Ising triangular-lattice fragment of five spins with a uniform cavity mode

With Pauli matrices X, Y, Z, and no cut-off on the quanta, whose energy is the unit,
H = h + a†a + gV(a + a†), g = 0.2,
h = X₁ + X₂ + X₃ + X₄ + X₅ + 0.5(Z₁Z₂ + Z₂Z₃ + Z₂Z₄ + Z₂Z₅ + Z₃Z₄ + Z₄Z₅),
V = Z₁ + Z₂ + Z₃ + Z₄ + Z₅.
Enclose the lowest energy E.

Bounds are rounded outwards (lower ones down, upper ones up). Gaps come from the printed numbers.

h has the lowest level −5.30966. With |A|² = A†A, dropping |a + gV|² leaves h − 0.04V² ≥ −5.448, where
V² = 5 + 2(Z₁Z₂ + Z₁Z₃ + Z₁Z₄ + Z₁Z₅ + Z₂Z₃ + Z₂Z₄ + Z₂Z₅ + Z₃Z₄ + Z₃Z₅ + Z₄Z₅).
The bound ignores the commutators
C = [h, V] = −2i(Y₁ + Y₂ + Y₃ + Y₄ + Y₅),
D = [V, C] = −4(X₁ + X₂ + X₃ + X₄ + X₅),
C†C = 20 + 8(Y₁Y₂ + Y₁Y₃ + Y₁Y₄ + Y₁Y₅ + Y₂Y₃ + Y₂Y₄ + Y₂Y₅ + Y₃Y₄ + Y₃Y₅ + Y₄Y₅).

Eigenstates have ⟨[H, Va]⟩ = ⟨(C − V)a − gV²⟩ = 0. Adding cg times this and its adjoint turns the square into |a + g(1 − c)V − gcC|², and leaves h − g²[(1 + c²)V² − c(1 − c)D + c²C†C]. Its lowest level, a lower bound on E for any c, is at least −5.392 at c = 0.1, −5.379 at 0.15, −5.376 at 0.2, −5.383 at 0.25 and −5.400 at 0.3 (near the best of eleven values tried, 10 ms in all). For c = 0.2 the operator is
h − 0.0416V² + 0.0064D − 0.0016C†C = −0.24 + 0.9744(X₁ + X₂ + X₃ + X₄ + X₅) − 0.0128(Y₁Y₂ + Y₁Y₃ + Y₁Y₄ + Y₁Y₅ + Y₂Y₃ + Y₂Y₄ + Y₂Y₅ + Y₃Y₄ + Y₃Y₅ + Y₄Y₅) + 0.4168(Z₁Z₂ + Z₂Z₃ + Z₂Z₄ + Z₂Z₅ + Z₃Z₄ + Z₄Z₅) − 0.0832(Z₁Z₃ + Z₁Z₄ + Z₁Z₅ + Z₃Z₅).

The adiabatic bound works with the coordinate q = (a + a†)/2 instead. The zero-point energy of an oscillator of frequency κ gives a†a ≥ (1 − κ²)q² − (1 − κ)/2, and what is left can be minimized at each q. The lowest level of h + 0.4qV is concave in q, so it lies above its chords, and its slope is at most 2 in size. At q = 0, ±0.2, …, ±1.2 it is at least −5.31, −5.318, −5.343, −5.384, −5.441, −5.513, −5.599. With κ = 0.7 the worst piece is −5.31 − 0.04q + 0.51q² − 0.15, at q ≈ 0.039, so E ≥ −5.461. A finer and wider grid gives −5.370 at κ = 0.88, and a coherent state at q = 0 gives E ≤ −5.309.

Ritz gives −5.3457 with 1 quantum, −5.34772 with 2 and −5.3478451 with 4. From below, E ≥ x if every 32×32 pivot Fₙ = h + n − x − (n + 1)g²VFₙ₊₁⁻¹V is positive, where a completed square shows Fₙ ≥ n/2 for large n. With that and Ritz at 16 quanta, E is in [−5.3478454, −5.3478453] (50 ms). Relative to the shift from h's level (≈ 0.0382) the gaps are 262% (square), 74% (commutator) and 58% (adiabatic).

uncertified means | h | V² | D | C†C
lowest level at c = 0 | −5.30 | 3.62 | 19.07 | 26.86
at c = 0.2 | −5.31 | 3.53 | 19.00 | 27.47
Ritz state, with ⟨a†a⟩ ≈ 0.014 | −5.28 | 3.45 | 18.86 | 28.69

As g varies, with the lower bounds on the left:
g | square | commutator (c) | adiabatic (κ) | E | coherent state
0.05 | −5.318 | −5.314 (0.2) | −5.314 (0.993) | [−5.312, −5.311] | −5.309
0.1 | −5.344 | −5.326 (0.2) | −5.325 (0.97) | [−5.319, −5.318] | −5.309
0.15 | −5.386 | −5.346 (0.2) | −5.340 (0.94) | [−5.331, −5.330] | −5.309
0.2 | −5.448 | −5.376 (0.2) | −5.370 (0.88) | [−5.348, −5.347] | −5.309
0.3 | −5.642 | −5.469 (0.2) | −5.445 (0.75) | [−5.404, −5.403] | −5.309
0.4 | −5.967 | −5.636 (0.2) | −5.584 (0.5) | [−5.505, −5.504] | −5.309